Do 6gσ and 6hσ cross in BeLi⁶⁺?

An electron in ℝ³ has H = −½Δ − 4/r_A − 3/r_B in atomic units, with A and B fixed R apart. In ξ = (r_A+r_B)/R and η = (r_B−r_A)/R, the level 6gσ has axial angular momentum m = 0, one node in ξ and 4 nodes in η, and 6hσ has m = 0, no node in ξ and 5 nodes in η (the names are those of the united atom). Are their energies E(R) ever equal?

Bounds are rounded outwards (lower ones down, upper ones up). The column "apart by at least" and the percentage come from the printed bounds.

6gσ starts from charge 7's 6g as −49/72 − 0.007856R². 2sσ, 3pσ, 4dσ, 5fσ and 6gσ never cross, so at large R they end at −2 (n = 2 on A), −9/8 (n = 2 on B), −8/9 (n = 3 on A), −1/2 (n = 3 on B) and −1/2 (n = 4 on A) (in a tie B's state is lower, as it feels the larger neighbour), 6gσ with parabolic numbers n₁ = 1, n₂ = 2. There it is about −1/2 − 3/R − 9/(2R²).
6hσ starts from charge 7's 6h as −49/72 − 0.004230R². The levels 1sσ, 2pσ, … differ only in η nodes and never cross. At large R the first 5 go to A's n = 1 to 3 and B's n = 1 to 2, so 6hσ ends at −1/2 on B (in a tie B's state is lower, as it feels the larger neighbour), with n = 3 and parabolic numbers n₁ = 0, n₂ = 2. There it is about −1/2 − 4/R − 12/R².
These series put 6gσ lower at small R and 6hσ lower at large R.

With E = −2p²/R², 2r_Ar_B(H−E) is the sum of X = −∂(ξ²−1)∂ + p²(ξ²−1) − 7Rξ on ξ > 1 and Y = −∂(1−η²)∂ + p²(1−η²) − Rη on |η| < 1. 6gσ pairs X's second eigenvalue α with Y's fifth β, and 6hσ the lowest with the sixth. As α + β grows with p and vanishes at the level, a level is above a trial energy exactly when its α + β > 0 there. On Laguerre and Legendre series, X and Y are diagonal plus a sum of squares. Dropping the squares beyond a cut gives exact floors under α and β, and zeroing the coefficients beyond it gives ceilings.
At R = 5 and p = 3.35, 6gσ has α ≤ −26.5 and β ≤ 25.9, so α + β ≤ −0.6; 6hσ has α ≥ −35.0 and β ≥ 35.7, so α + β ≥ 0.7. So 6gσ < −2(3.35/5)² < 6hσ.
At R = 7 and p = 5, 6gσ has α ≥ −30 and β ≥ 33, so α + β ≥ 3; 6hσ has α ≤ −43.9 and β ≤ 43.3, so α + β ≤ −0.6. So 6hσ < −2(5/7)² < 6gσ.
Hence they cross between 5 and 7. At 7, cuts at N Laguerre and L Legendre terms give:
N | L | 6hσ | 6gσ | apart by at least | time
3 | 7 | [−1.24, −0.98] | [−0.96, −0.90] | 0.02 | 20 ms
3 | 9 | [−1.078, −1.048] | [−0.928, −0.911] | 0.12 | 20 ms
4 | 11 | [−1.052, −1.050] | [−0.915, −0.914] | 0.135 | 20 ms

Bisecting [5, 7], with cuts that enclose each level to 1/30 of their difference before rounding:
R | 6gσ | 6hσ | lower | N, L (each the larger of the two levels')
6 | [−0.928, −0.927] | [−0.973, −0.972] | 6hσ | 4, 10
5.5 | [−0.929, −0.928] | [−0.918, −0.917] | 6gσ | 5, 10
5.8 | [−0.929, −0.928] | [−0.952, −0.951] | 6hσ | 4, 10
5.6 | [−0.92841, −0.92840] | [−0.92902, −0.92901] | 6hσ | 5, 12
5.55 | [−0.9284, −0.9282] | [−0.9234, −0.9232] | 6gσ | 5, 11
5.58 | [−0.9285, −0.9283] | [−0.9268, −0.9267] | 6gσ | 5, 11
5.59 | [−0.92840, −0.92838] | [−0.92788, −0.92787] | 6gσ | 5, 12
A crossing lies in [5.59, 5.6], a range of 0.18%. The product RE falls as R grows, by the virial theorem, so the energy there is between 5.6×(−0.92841)/5.59 ≥ −0.9301 and 5.59×(−0.92838)/5.6 ≤ −0.9267, using long cuts for 6gσ's floor at 5.6 and its ceiling at 5.59.

There, uncertified, 6gσ has kinetic energy 0.938, ⟨ξ⟩ = 1.50 and ⟨η⟩ = −0.05 in its eigenfunctions of X and Y, and 6hσ has 1.566, 1.31 and −0.04, so the slopes differ by 0.628/5.59 ≈ 0.11. Both have m = 0, yet the non-crossing rule fails, because α is a further conserved quantity: about −27.7 for 6gσ and −37.6 for 6hσ.

Since RE falls, on a stretch [x, y] the difference 6gσ − 6hσ is at least (y × 6gσ's floor at y − x × 6hσ's ceiling at x)/y:
on [10.7, 15], (10.7×1.02 − 15×0.72)/15 ≥ 0.00760;
on [8.9, 10.7], (8.9×1.07 − 10.7×0.82)/10.7 ≥ 0.0700;
on [7.4, 8.9], (7.4×1.06 − 8.9×0.87)/8.9 ≥ 0.0113;
on [7, 7.4], (7×1.05 − 7.4×0.91)/7.4 ≥ 0.0832.
That excludes a crossing from 7 to 15.